Heat-bath dynamics of the paths of a 3-state Markov chain

A doubly infinite sequence of the letters a, b, c is a stationary Markov chain, whose transition matrix is [[3,1,2], [3,3,0], [1,3,2]]/6. At rate 1 each site is redrawn given all the others. Bound the generator's gap Δ in equilibrium.

All bounds are rounded outwards (lower ones down, upper ones up). The percentage width comes from the printed bounds, as does the percentage after “at least”, which is rounded down.

Minus the generator is H = Σhᵢ, with projectors hᵢ = 1 − (conditional average over site i). In each context, with a dot for that site, the odds of a:b:c are
9:3:2 in a·a
1:1:2 in a·b
3:0:2 in a·c
1:1:0 in b·a
1:3:0 in b·b
3:9:2 in c·a
1:9:6 in c·b
1:0:2 in c·c
Elsewhere its value is forced.
The moves connect all fillings of 2 or more sites, so only constants are invariant.

Path coupling gives Δ ≥ κ if a one-site difference between two copies always heals faster, by κ, than it spreads. The same update rule extends to forbidden configurations, so the copies may pass through those. The difference heals at rate 1, and spreads at the total variation by which it shifts a neighbour's law. When the site beyond is a, b, c, that is:
difference | left | right | worst total
a/b | 11/28, 1/4, 13/56 | 2/7, 1/2, 2/5 | 25/28
a/c | 9/35, 1/2, 9/14 | 3/7, 5/16, 4/15 | 15/14
b/c | 7/20, 3/4, 9/16 | 2/7, 3/8, 2/3 | 17/12
So κ = 1 − 17/12 = −5/12, which fails.

H² is H plus anticommutators, and only nearby ones can be negative. They obey {hᵢ,hⱼ} ≥ −c(hᵢ + hⱼ), with c the largest canonical correlation below 1 between the two sites, given the rest. The leading cases, one for each nonzero value:
context | joint weights | c²
a··a | [[27,9,6], [9,9,0], [6,18,4]] | 3430x² − 665x + 18 = 0, x = 0.161
a··b | [[9,9,18], [3,9,0], [2,18,12]] | 1120x² − 229x + 9 = 0, x = 0.151
a··c | [[9,0,6], [3,0,0], [2,0,4]] | 27/175
b··a | [[9,3,2], [9,9,0], [0,0,0]] | 1/7
b··b | [[1,1,2], [1,3,0], [0,0,0]] | 3/8
b··c | [[3,0,2], [3,0,0], [0,0,0]] | 6²/(5·3·6·2) = 1/5
c··a | [[9,3,2], [27,27,0], [6,18,4]] | (49x − 3)(28x − 3) = 0, x = 3/28
c··b | [[3,3,6], [9,27,0], [2,18,12]] | 2688x² − 775x + 27 = 0, x = 0.248
c··c | [[3,0,2], [9,0,0], [2,0,4]] | 25/63
So c ≤ 0.63: H² ≥ (1 − 2c)H has coefficient −0.26 and fails.

The transfer matrix on a, b, c is [[3,1,2], [3,3,0], [1,3,2]]/6. From (x − 1)(9x² − 3x + 1) = 0 its top eigenvalue is 1, with left vector (6, 5, 3) and right (1, 1, 1). So P(aa) = 3/14, P(ab) = 1/14, P(ac) = 1/7, P(ba) = 5/28, P(bb) = 5/28, P(ca) = 1/28, P(cb) = 3/28, P(cc) = 1/14.

Upper bounds. A test function Σₓe^(ikx)uₓ gives Δ ≤ f/S, its Dirichlet form over its variance, per site. Below, [w] is 1 where the string w occurs and 0 elsewhere. For u = [b] − [c] at k = π/3, f sums probability × rate × |change|² over one direction of each move that contributes: a(b→a)a 1/28 × 9/14 × 1; a(b→a)b 1/28 × 1/4 × 1; a(c→a)a 1/42 × 9/14 × 1; a(c→a)b 1/14 × 1/4 × 1; a(c→a)c 1/21 × 3/5 × 1; a(c→b)a 1/42 × 3/14 × 4; a(c→b)b 1/14 × 1/4 × 4; b(b→a)a 5/56 × 1/2 × 1; b(b→a)b 5/56 × 1/4 × 1; c(b→a)a 3/56 × 3/14 × 1; c(b→a)b 3/56 × 1/16 × 1; c(c→a)a 1/84 × 3/14 × 1; c(c→a)b 1/28 × 1/16 × 1; c(c→a)c 1/42 × 1/3 × 1; c(c→b)a 1/84 × 9/14 × 4; c(c→b)b 1/28 × 9/16 × 4. S is the Fourier sum of the covariances at all distances. The best few distinct bounds from each length of string, with k the best multiple of π/2 or π/3 for each u:
u | mean | covariance at distance 0, 1, … | k | S | f | Δ ≤
[b] | 5/14 | 45/196, 5/98, −5/588 | π/3 | 225/728 | 1031/6272 | 0.532
[c] | 3/14 | 33/196, 5/196, −1/98 | π/3 | 159/728 | 0.1252 | 0.574
[a] − [b] | 1/14 | 153/196, 27/196, −2/49 | π/3 | 747/728 | 0.580 | 0.566
[b] − [c] | 1/7 | 27/49, 6/49, −1/49 | π/3 | 135/182 | 0.391 | 0.528
[ac] | 1/7 | 6/49, −1/49, −11/882 | π/3 | 43/364 | 817/8820 | 247/315
[bb] | 5/28 | 115/784, 45/784, 5/392 | 0 | 1525/5488 | 165/896 | 0.663
[bac] | 5/84 | 395/7056, −25/7056, −25/7056 | 2π/3 | 305/4704 | 235/3528 | 188/183
[bbb] | 5/56 | 255/3136, 115/3136, 45/3136 | 0 | 0.1875 | 265/1792 | 0.789
Optimizing u on 2, 3, 4, 5, 6 sites (5, 13, 34, 89, 233 parameters, 0.3 s) gives Δ ≤ 0.365, 0.3531, 0.35237, 0.35226, 0.35225 at k = π/3.

Lower bounds. Let εₘ be the least nonzero level of m consecutive terms with the worst fixed boundary. Terms more than 1 apart commute, so their products are ≥ 0, and ‖h‖ ≤ 1. Squaring the block and adding its translates, as Knabe did, then gives Δ ≥ (mεₘ − 1)/(m − 1). Gosset and Mozgunov's weights j(m + 1 − j) on the terms give (28/27)(ε₆ − 3/28) at m = 6. A semidefinite program also finds a γ for which H² − γH splits into positive m-term pieces and positive distant products, so Δ ≥ γ.
m | largest matrix | εₘ ≥ | that boundary | Knabe | Gosset–Mozgunov | unknowns in the program | γ | seconds
2 | 8 | 0.3700 | c…c | none | none | 16 | 0.193 | 0.04
3 | 21 | 0.3797 | b…b | 0.0695 | 0.110 | 155 | 0.331 | 0.08
4 | 55 | 0.3780 | c…b | 0.170 | 0.211 | 1180 | 0.3490 | 0.7
5 | 144 | 0.3773 | c…b | 0.221 | 0.256 | 8394 | 0.35163 | 75
6 | 377 | 0.3710 | b…b | 0.2452 | 0.273 | – | not run | 0.4

So 0.35163 ≤ Δ ≤ 0.35225, a width of 0.18% of the upper bound. The level ε₆ exceeds Δ by at least 5.3%.